Ground-state bootstrap of an anharmonic well in a magnetic field

A spinless particle of unit mass and charge moves in ℝ², with ħ = 1, in a uniform field B = 0.5 across the plane. H = ½(p − A)² + V, with A = ½B(−y, x) and
  V = x² + 0.1x⁴ + 2y² + y⁴ − 0.25x²y² + 0.1y³.
Bound the ground energy E₀ on both sides.

Bounds, including those on V and trial energies, are rounded outwards (lower ones down, upper ones up). Widths and growth factors come from the printed numbers, and keep two significant digits.

Expanded,
  H = 0.5p_x² + 0.5p_y² − 0.25xp_y + 0.25yp_x + 0.1x⁴ − 0.25x²y² + y⁴ + 0.1y³ + 1.03125x² + 2.03125y².
Means are averaged over the symmetry x → −x with complex conjugation. The equations of motion are
  i[H, x] = p_x + 0.25y
  i[H, y] = p_y − 0.25x
  i[H, p_x] = 0.25p_y − 0.4x³ + 0.5xy² − 2.0625x
  i[H, p_y] = −0.25p_x + 0.5x²y − 4y³ − 0.3y² − 4.0625y
and stationarity gives
  O = x: ⟨p_x⟩ + 0.25⟨y⟩ = 0
  O = p_y: (−20⟨p_x⟩ + 40⟨x²y⟩ − 320⟨y³⟩ − 24⟨y²⟩ − 325⟨y⟩)/80 = 0
  O = xy: ⟨xp_y⟩ + ⟨yp_x⟩ − 0.25⟨x²⟩ + 0.25⟨y²⟩ = 0
  O = xp_x: (80⟨p_x²⟩ + 20⟨xp_y⟩ + 20⟨yp_x⟩ − 32⟨x⁴⟩ + 40⟨x²y²⟩ − 165⟨x²⟩)/80 = 0
  O = yp_y: (80⟨p_y²⟩ − 20⟨xp_y⟩ − 20⟨yp_x⟩ + 40⟨x²y²⟩ − 320⟨y⁴⟩ − 24⟨y³⟩ − 325⟨y²⟩)/80 = 0
No operator lowers the ground energy, so ⟨O†[H, O]⟩ ≥ 0:
  O = x − iy: −⟨xp_y⟩ + ⟨yp_x⟩ + 0.25⟨x²⟩ + 0.25⟨y²⟩ + 1 ≥ 0
  O = p_x + ip_y: (−20⟨p_x²⟩ − 20⟨p_y²⟩ + 32⟨x³p_y⟩ + 40⟨x²yp_x⟩ − 40⟨xy²p_y⟩ − 320⟨y³p_x⟩ − 24⟨y²p_x⟩ + 165⟨xp_y⟩ − 325⟨yp_x⟩ + 28⟨x²⟩ + 460⟨y²⟩ + 24⟨y⟩ + 245)/80 ≥ 0
  O = p_x − ip_y: (20⟨p_x²⟩ + 20⟨p_y²⟩ − 32⟨x³p_y⟩ − 40⟨x²yp_x⟩ + 40⟨xy²p_y⟩ + 320⟨y³p_x⟩ + 24⟨y²p_x⟩ − 165⟨xp_y⟩ + 325⟨yp_x⟩ + 28⟨x²⟩ + 460⟨y²⟩ + 24⟨y⟩ + 245)/80 ≥ 0
  O = p_x − ix: (−160⟨p_x²⟩ + 40⟨xp_y⟩ − 40⟨yp_x⟩ − 64⟨x⁴⟩ + 80⟨x²y²⟩ − 234⟨x²⟩ − 40⟨y²⟩ + 245)/160 ≥ 0
  O = p_y − iy: (−160⟨p_y²⟩ + 40⟨xp_y⟩ − 40⟨yp_x⟩ + 80⟨x²y²⟩ − 640⟨y⁴⟩ − 48⟨y³⟩ − 40⟨x²⟩ + 310⟨y²⟩ + 48⟨y⟩ + 405)/160 ≥ 0
Products of x and p are Weyl-ordered.

The lowest Landau level and V ≥ −0.001, which a sum of squares proves, give E₀ ≥ 0.249. With mixed moments, H equals 1.76 + v†Gv, where the positive pivots of G's Gaussian elimination show that it is a sum of squares:
  v = (ip_y, p_x, y², x², y, ix, 1), G = [0.5, 0.069, 0.013, 0.0012, 1.09, −0.125, 0.0078; 0.069, 0.5, 0, 0, 0.125, −0.721, 0; 0.013, 0, 1, −0.125, 0.05, −0.001, −0.184; 0.0012, 0, −0.125, 0.1, 0, 0, −0.0064; 1.09, 0.125, 0.05, 0, 2.39925, −0.237, 0.013; −0.125, −0.721, −0.001, 0, −0.237, 1.04405, −0.0004; 0.0078, 0, −0.184, −0.0064, 0.013, −0.0004, 0.051], pivots ≈ 0.50, 0.49, 1.0, 0.084, 0.021, 0.0030, 0.0066
So E₀ ≥ 1.76.

By themselves, squares O†O with O above weight 2 add nothing, since their leading terms can't cancel. They count in the rows that impose both ⟨O†O⟩ ≥ 0 and ⟨O†[H, O]⟩ ≥ 0. The weights are 1 for x and y and 2 for each momentum. The table has the least and greatest ⟨H⟩ that the constraints allow, for all O up to a weight, from exactly checked semidefinite duals. The width between them is relative to E₀ − min V ≈ 1.88.

constraints | free moments | lower | upper | width | seconds
squares only | 16 | 1.77 | none | — | 0.02
both, weight 2 | 13 | 1.77 | 2.05 | 0.15 | 0.04
both, weight 3 | 27 | 1.88126 | 1.8867 | 0.0029 | 0.1
both, weight 4 | 43 | 1.88154260 | 1.881567 | 1.3×10⁻⁵ | 0.4
both, weight 5 | 70 | 1.88154321 | 1.88154322 | 5.3×10⁻⁹ | 2

A trial state with 46 oscillator states a mode gives E₀ ≤ 1.88154322. With constraints left out at weight 3, each bound's distance from the opposite end of the best interval, [1.88154321, 1.88154322], grows by the factor in brackets:

restriction | lower | upper
momenta appear in no product | 1.8801 (×5.1) | 2.05 (×33)
no O above weight 2 mixes variables | 1.8775 (×14) | 1.8885 (×1.3)
⟨O†[H, O]⟩ ≥ 0 only to weight 2, stationarity kept | 1.77 (×390) | 2.05 (×33)
⟨O†O⟩ only to weight 2 | 1.77 (×390) | 2.05 (×33)

With ⟨H⟩ at most the trial state's energy, the constraints bound other means, beside uncertified values.

mean of | certified at weight 3 | an optimum with squares only
L = xp_y − yp_x | [0.00768, 0.00802] | 0.0063
x² + y² | [0.52924, 0.52997] | 0.58
y | [−0.0100, −0.0084] | −0.010
x² − y² | [0.1266, 0.1277] | 0.12
(x² + y²)² | [0.5645, 0.5714] | 0.33

The trial states (x + iy)ᵐ exp(−(x² + y²)/4v) have energies
  m = 0: 0.25/v + 3.0625v + 3.05v² ≤ 1.953 at v = 0.24
  m = 1: 0.5/v − 0.25 + 6.125v + 9.15v² ≤ 3.814 at v = 0.22
At B = 0, weight 3 and a trial state put the ground energy in [1.86562, 1.86593], so the diamagnetic shift is in [0.015613, 0.015924]. In other fields, at weight 3:

B | E₀ | ⟨xp_y − yp_x⟩
0.25 | [1.8695, 1.8751] | [0.0033, 0.0049]
0.75 | [1.9006, 1.9059] | [0.0112, 0.0130]
1 | [1.9275, 1.9325] | [0.0148, 0.0168]